Ca¹⁸⁺, 1s2s ¹S: a two-sided bound from the variance of an open-shell trial state

Electrons 1 and 2 move around a fixed nucleus of charge 20. Their distances from it are a and b, and from each other u, and ∇ acts on the coordinates of both. E is the second level with orbital angular momentum 0 and even parity whose spatial part is symmetric in 1 and 2. In units of 1/20 bohr and 400 hartree
  H = −∇²/2 + V, with V = −1/a − 1/b + 1/(20u).
The task is to bound E from both sides, without a basis set.

The configurations are |a − b| ≤ u ≤ a + b. The cosines of the triangle's angles at 1, 2 and the nucleus are c₁ = (a² + u² − b²)/(2au), c₂ = (b² + u² − a²)/(2bu) and c = (a² + b² − u²)/(2ab). States of this symmetry are ψ = F(a, b, u) + F(b, a, u). With Δ = ∇²,
  |∇a|² = 1, |∇b|² = 1, |∇u|² = 2, ∇a·∇b = 0, ∇a·∇u = c₁, ∇b·∇u = c₂, Δa = 2/a, Δb = 2/b, Δu = 4/u.
Hψ has the same form, with F replaced by VF − ΔF/2.

Let E₊ be the next level of this symmetry above E, and E₋ the one below. On these states (H − E)(H − E₊) ≥ 0 and (H − E₋)(H − E) ≥ 0, as no level lies between. For a trial state with E₋ < ⟨H⟩ < E₊ and variance σ² = ⟨H²⟩ − ⟨H⟩², that gives
  ⟨H⟩ − σ²/(E₊ − ⟨H⟩) ≤ E ≤ ⟨H⟩ + σ²/(⟨H⟩ − E₋) (the Temple–Kato inequalities).
E₋ may be replaced by a variational upper bound that is still below ⟨H⟩. E₊ may be replaced by a proved lower bound that is still above ⟨H⟩, but not by a variational estimate, which is too high. So first bound E₊ from below.

Leaving out the repulsion can only lower each level. In what is left, K = −∇²/2 − 1/a − 1/b, the electrons move independently in hydrogen-like orbitals of energy −1/(2n²). Its lowest states of this symmetry are 1s², 1s2s, 1s3s and so on, so this alone gives E₊ ≥ −5/9 ≈ −0.556. From here on, proved bounds are rounded outwards at each step, starting from unrounded values. The final window comes from the printed bounds, as does its share of the binding energy, which is rounded up.

To keep part of the repulsion, use Bazley's projection. For orthonormal states |i⟩ and the matrix U with entries ⟨i|u|j⟩, Cauchy–Schwarz gives 1/u ≥ Σ|i⟩(U⁻¹)ᵢⱼ⟨j|. Take the N lowest states of K. Then H is above an operator that is K + U⁻¹/20 on their span, and K on the rest.
  state | level of K | its row of U, up to the diagonal
  1s² | −1 | 2.1875
  1s2s | −5/8 | −0.6371, 6.1705
  1s3s | −5/9 | −0.2682, −1.8187, 13.5911
E₊ is at least the smaller of the N × N matrix's third eigenvalue and the first level of K that is left out.
  N | third eigenvalue | first level left out
  3 | −0.552 | −0.532
With the exact U, N = 3 proves E₊ ≥ −0.552.

For the level below, the trial state with F = exp(−0.91a − 1.1b) proves E₋ ≤ −0.968.

Now take F = P exp(−S), with S = αa + βb, where α < β, so that electron 1 is the outer one. Then
  VF − ΔF/2 = (WP + ∇S·∇P − ΔP/2) exp(−S), with W = V + ΔS/2 − |∇S|²/2 = (α − 1)/a + (β − 1)/b + 1/(20u) − α²/2 − β²/2.
The variance is the squared norm of (H − ⟨H⟩)ψ for a normalized ψ. Minimizing σ² itself can drift to the higher, more diffuse levels, where it is smaller. A large variational calculation, which is no part of the proof, puts E near e = −0.614 (computed), so minimize ⟨(H − e)²⟩ = σ² + (⟨H⟩ − e)² instead.
Each round shows how much of the variance lies in a few regions, which are set from that calculation, but chooses its term by scanning a fixed list of 34 terms for P. Any that push α too low or above 0.94β are set aside. The best of the rest, one of the next four and a few drawn at random are shortlisted and optimized more precisely, and the best of them is kept. The tables leave out near-ties with it. For each state that is kept, P is optimized again after S is rounded. These rounds are only computed, and the last state is then treated rigorously.

The outer orbital has one radial node, so start with S = 0.49a + b and P = −2.04 + a.
Then ⟨H⟩ ≈ −0.61357 and σ² ≈ 1.3×10⁻⁴. Temple's correction is about 1.3×10⁻⁴/0.062 ≈ 0.0021.

Round 1. Of six regions, which may overlap, those with the most variance are:
  region | probability | share of σ²
  u < 2.5 | 9% | 89%
  max(a, b) < 3 | 9% | 88%
  c > 0.8 | 10% | 62%
Some shortlisted terms have these values of ∇S·∇g − Δg/2:
  g = 1/(3 + a + b)²: 2/(a(3 + a + b)³) + 2/(b(3 + a + b)³) − 2α/(3 + a + b)³ − 2β/(3 + a + b)³ − 6/(3 + a + b)⁴
  g = u/(6 + u): −2/(u(6 + u)) + αc₁/(6 + u) + βc₂/(6 + u) + 4/(6 + u)² − αuc₁/(6 + u)² − βuc₂/(6 + u)² − 2u/(6 + u)³
  g = b: β − 1/b
  g = bu²: −6b − u²/b − 2uc₂ + βu² + 2αbuc₁ + 2βbuc₂
With all the parameters optimized again for each shortlisted term:
  term | its coefficient | ⟨(H − e)²⟩
  1/(3 + a + b)² | −1.4 | 9.35×10⁻⁵
  u/(6 + u) | −0.12 | 7.83×10⁻⁵
  b | 0.025 | 8.75×10⁻⁵
  bu² | 0.00043 | 1.24×10⁻⁴
  u/(3 + a + b)² | −0.45 | 3.77×10⁻⁵
Keep u/(3 + a + b)². Rounded, S = 0.485a + b and P = −2.02 + a − 0.45u/(3 + a + b)².
Then ⟨H⟩ ≈ −0.613637 and σ² ≈ 3.8×10⁻⁵. Temple's correction is about 3.8×10⁻⁵/0.062 ≈ 6.1×10⁻⁴.

Round 2. Of six regions, which may overlap, those with the most variance are:
  region | probability | share of σ²
  u < 2.5 | 8% | 72%
  max(a, b) < 3 | 8% | 62%
  c > 0.8 | 10% | 46%
Some shortlisted terms have these values of ∇S·∇g − Δg/2:
  g = 1/(3 + a + b): 1/(a(3 + a + b)²) + 1/(b(3 + a + b)²) − α/(3 + a + b)² − β/(3 + a + b)² − 2/(3 + a + b)³
With all the parameters optimized again for each shortlisted term:
  term | its coefficient | ⟨(H − e)²⟩
  1/(3 + a + b) | −0.36 | 2.80×10⁻⁵
  (a² + b² − u²)/(3 + a + b)³ | −0.60 | 2.36×10⁻⁵
  u²/(3 + a + b) | 0.014 | 2.45×10⁻⁵
  (a² + b² − u²)/(3 + a + b)² | −0.11 | 2.19×10⁻⁵
Keep (a² + b² − u²)/(3 + a + b)². Rounded, S = 0.484a + 1.001b and P = −2.016 + a − 0.6u/(3 + a + b)² − 0.11(a² + b² − u²)/(3 + a + b)².
Then ⟨H⟩ ≈ −0.613663 and σ² ≈ 2.2×10⁻⁵. Temple's correction is about 2.2×10⁻⁵/0.062 ≈ 3.5×10⁻⁴.

Round 3. Of six regions, which may overlap, those with the most variance are:
  region | probability | share of σ²
  u < 2.5 | 8% | 74%
  max(a, b) < 3 | 8% | 61%
  c > 0.8 | 10% | 47%
Some shortlisted terms have these values of ∇S·∇g − Δg/2:
  g = a²: 2αa − 3
  g = au: −2a/u − u/a − c₁ + αu + αac₁ + βac₂
  g = abu: −2ab/u − au/b − bu/a − ac₂ − bc₁ + αbu + βau + αabc₁ + βabc₂
  g = b³/(3 + a + b)²: −6b/(3 + a + b)² + 3βb²/(3 + a + b)² + 2b³/(a(3 + a + b)³) + 8b²/(3 + a + b)³ − 2αb³/(3 + a + b)³ − 2βb³/(3 + a + b)³ − 6b³/(3 + a + b)⁴
With all the parameters optimized again for each shortlisted term:
  term | its coefficient | ⟨(H − e)²⟩
  a² | no gain (meaning under about 1%)
  au | 0.0023 | 1.83×10⁻⁵
  bu² | 0.00035 | 1.84×10⁻⁵
  abu | 0.00084 | 1.52×10⁻⁵
  b³/(3 + a + b)² | −0.033 | 2.16×10⁻⁵
  1/(3 + a + b) | −0.25 | 1.73×10⁻⁵
Keep abu. Rounded, S = 0.482a + 1.01b and P = −2.03 + a − 0.58u/(3 + a + b)² − 0.1(a² + b² − u²)/(3 + a + b)² + 0.0009abu.
Then ⟨H⟩ ≈ −0.613680 and σ² ≈ 1.5×10⁻⁵. Temple's correction is about 1.5×10⁻⁵/0.062 ≈ 2.4×10⁻⁴.

Round 4. Of six regions, which may overlap, those with the most variance are:
  region | probability | share of σ²
  u < 2.5 | 8% | 65%
  min(a, b) < 0.5 | 9% | 35%
  max(a, b) < 3 | 8% | 65%
Some shortlisted terms have these values of ∇S·∇g − Δg/2:
  g = bu: −2b/u − u/b − c₂ + βu + αbc₁ + βbc₂
  g = b²/(3 + a + b): −3/(3 + a + b) + 2βb/(3 + a + b) + b²/(a(3 + a + b)²) + 3b/(3 + a + b)² − αb²/(3 + a + b)² − βb²/(3 + a + b)² − 2b²/(3 + a + b)³
With all the parameters optimized again for each shortlisted term:
  term | its coefficient | ⟨(H − e)²⟩
  bu | 0.0012 | 1.44×10⁻⁵
  b²/(3 + a + b) | 0.031 | 1.23×10⁻⁵
  1/(3 + a + b)² | −0.36 | 1.31×10⁻⁵
  b³/(3 + a + b)² | 0.036 | 1.49×10⁻⁵
Keep b²/(3 + a + b). Rounded, S = 0.48a + 1.013b and P = −2.046 + a − 0.57u/(3 + a + b)² − 0.1(a² + b² − u²)/(3 + a + b)² + 0.001abu + 0.03b²/(3 + a + b).
Then ⟨H⟩ ≈ −0.613685 and σ² ≈ 1.2×10⁻⁵. Temple's correction is about 1.2×10⁻⁵/0.062 ≈ 1.9×10⁻⁴.

Round 5. Of six regions, which may overlap, those with the most variance are:
  region | probability | share of σ²
  u < 2.5 | 8% | 73%
  max(a, b) < 3 | 8% | 70%
  c > 0.8 | 10% | 39%
Some shortlisted terms have these values of ∇S·∇g − Δg/2:
  g = a² + b² − u²: 2αa + 2βb − 2αuc₁ − 2βuc₂
With all the parameters optimized again for each shortlisted term:
  term | its coefficient | ⟨(H − e)²⟩
  1/(3 + a + b) | −0.16 | 1.05×10⁻⁵
  a² + b² − u² | 0.00072 | 1.16×10⁻⁵
  b³/(3 + a + b)² | −0.12 | 1.09×10⁻⁵
  1/(3 + a + b)² | −0.42 | 9.53×10⁻⁶
  (a − b)²/(3 + a + b)² | −0.0092 | 1.20×10⁻⁵
Keep 1/(3 + a + b)². Rounded, S = 0.475a + 1.01b and P = −2.04 + a − 0.54u/(3 + a + b)² − 0.09(a² + b² − u²)/(3 + a + b)² + 0.0007abu + 0.033b²/(3 + a + b) − 0.46/(3 + a + b)².
Then ⟨H⟩ ≈ −0.6136886 and σ² ≈ 9.7×10⁻⁶. Temple's correction is about 9.7×10⁻⁶/0.062 ≈ 1.6×10⁻⁴.

Round 6. Of six regions, which may overlap, those with the most variance are:
  region | probability | share of σ²
  u < 2.5 | 8% | 75%
  max(a, b) < 3 | 8% | 65%
  c > 0.8 | 10% | 52%
Some shortlisted terms have these values of ∇S·∇g − Δg/2:
  g = u: −2/u + αc₁ + βc₂
With all the parameters optimized again for each shortlisted term:
  term | its coefficient | ⟨(H − e)²⟩
  u | no gain
  a² | 0.032 | 8.92×10⁻⁶
  bu/(3 + a + b)² | −0.051 | 8.62×10⁻⁶
  bu | no gain
  1/(3 + a + b) | 0.29 | 8.99×10⁻⁶
Keep bu/(3 + a + b)². Rounded, S = 0.475a + 1.01b and P = −2.04 + a − 0.53u/(3 + a + b)² − 0.1(a² + b² − u²)/(3 + a + b)² + 0.0008abu + 0.04b²/(3 + a + b) − 0.5/(3 + a + b)² − 0.05bu/(3 + a + b)².
Then ⟨H⟩ ≈ −0.6136875 and σ² ≈ 8.7×10⁻⁶. Temple's correction is about 8.7×10⁻⁶/0.062 ≈ 1.4×10⁻⁴.

Round 7. Of six regions, which may overlap, those with the most variance are:
  region | probability | share of σ²
  u < 2.5 | 8% | 75%
  max(a, b) < 3 | 8% | 59%
  c > 0.8 | 10% | 57%
Some shortlisted terms have these values of ∇S·∇g − Δg/2:
  g = a²b: −a²/b − 3b + 2αab + βa²
  g = au²: −6a − u²/a − 2uc₁ + αu² + 2αauc₁ + 2βauc₂
With all the parameters optimized again for each shortlisted term:
  term | its coefficient | ⟨(H − e)²⟩
  au/(6 + u) | 0.036 | 5.94×10⁻⁶
  a²b | −0.00054 | 8.10×10⁻⁶
  au² | −0.000055 | 8.35×10⁻⁶
  a² | 0.039 | 7.37×10⁻⁶
  u/(6 + u) | 0.073 | 7.67×10⁻⁶
  u | 0.0086 | 7.81×10⁻⁶
Keep au/(6 + u). Rounded, S = 0.478a + 1.006b and P = −2.04 + a − 0.55u/(3 + a + b)² − 0.08(a² + b² − u²)/(3 + a + b)² + 0.0005abu + 0.03b²/(3 + a + b) − 0.7/(3 + a + b)² − 0.12bu/(3 + a + b)² + 0.036au/(6 + u).
Then ⟨H⟩ ≈ −0.6136916 and σ² ≈ 6.0×10⁻⁶. Temple's correction is about 6.0×10⁻⁶/0.062 ≈ 9.7×10⁻⁵.

Round 8. Of six regions, which may overlap, those with the most variance are:
  region | probability | share of σ²
  u < 2.5 | 8% | 72%
  max(a, b) < 3 | 8% | 61%
  c > 0.8 | 10% | 52%
Some shortlisted terms have these values of ∇S·∇g − Δg/2:
  g = b²/(3 + a + b)²: −3/(3 + a + b)² + 2βb/(3 + a + b)² + 2b²/(a(3 + a + b)³) + 6b/(3 + a + b)³ − 2αb²/(3 + a + b)³ − 2βb²/(3 + a + b)³ − 6b²/(3 + a + b)⁴
With all the parameters optimized again for each shortlisted term:
  term | its coefficient | ⟨(H − e)²⟩
  au | −0.0021 | 5.18×10⁻⁶
  a² | 0.022 | 5.67×10⁻⁶
  u²/(3 + a + b) | −0.017 | 4.57×10⁻⁶
  b²/(3 + a + b)² | 0.25 | 5.54×10⁻⁶
  u | −0.040 | 3.41×10⁻⁶
  bu² | −0.00017 | 5.78×10⁻⁶
Keep u. Rounded, S = 0.48a + 1.01b and P = −2.044 + a − 0.18u/(3 + a + b)² − 0.14(a² + b² − u²)/(3 + a + b)² + 0.0008abu + 0.05b²/(3 + a + b) − 0.57/(3 + a + b)² + 0.055bu/(3 + a + b)² + 0.112au/(6 + u) − 0.037u.
Then ⟨H⟩ ≈ −0.6136917 and σ² ≈ 3.4×10⁻⁶. Temple's correction is about 3.4×10⁻⁶/0.062 ≈ 5.5×10⁻⁵.

Round 9. Of six regions, which may overlap, those with the most variance are:
  region | probability | share of σ²
  u < 2.5 | 8% | 60%
  max(a, b) < 3 | 8% | 55%
  c > 0.8 | 10% | 43%
With all the parameters optimized again for each shortlisted term:
  term | its coefficient | ⟨(H − e)²⟩
  u/(3 + a + b) | −0.12 | 3.05×10⁻⁶
  a² + b² − u² | −0.00025 | 3.37×10⁻⁶
  bu | 0.0037 | 2.48×10⁻⁶
  b(a² + b² − u²)/(3 + a + b)³ | −0.20 | 2.88×10⁻⁶
  (a² + b² − u²)/(3 + a + b)³ | no gain
  ab/(3 + a + b) | no gain
Keep bu. Rounded, S = 0.481a + 1.012b and P = −2.036 + a − 0.08u/(3 + a + b)² − 0.16(a² + b² − u²)/(3 + a + b)² + 0.00058abu + 0.036b²/(3 + a + b) − 0.54/(3 + a + b)² − 0.007bu/(3 + a + b)² + 0.116au/(6 + u) − 0.044u + 0.00377bu.
Then ⟨H⟩ ≈ −0.6136924 and σ² ≈ 2.4×10⁻⁶. Temple's correction is about 2.4×10⁻⁶/0.062 ≈ 3.9×10⁻⁵.
One more round still finds a gain, but only nine were planned, so stop here.

For the last state kept, quadrature with rigorous error bounds gives ⟨H⟩ ≈ −0.61369240 and σ² ≤ 2.45×10⁻⁶. The corrections are at most 2.45×10⁻⁶/0.0616 ≤ 3.98×10⁻⁵ below and 2.45×10⁻⁶/0.354 ≤ 6.93×10⁻⁶ above, which proves −0.6137322 ≤ E ≤ −0.61368546.

The window is 4.7×10⁻⁵ wide, at most 4.2×10⁻⁴ of the binding energy below the continuum at −0.5. For comparison, the large variational calculation gives E ≈ −0.61369 (computed).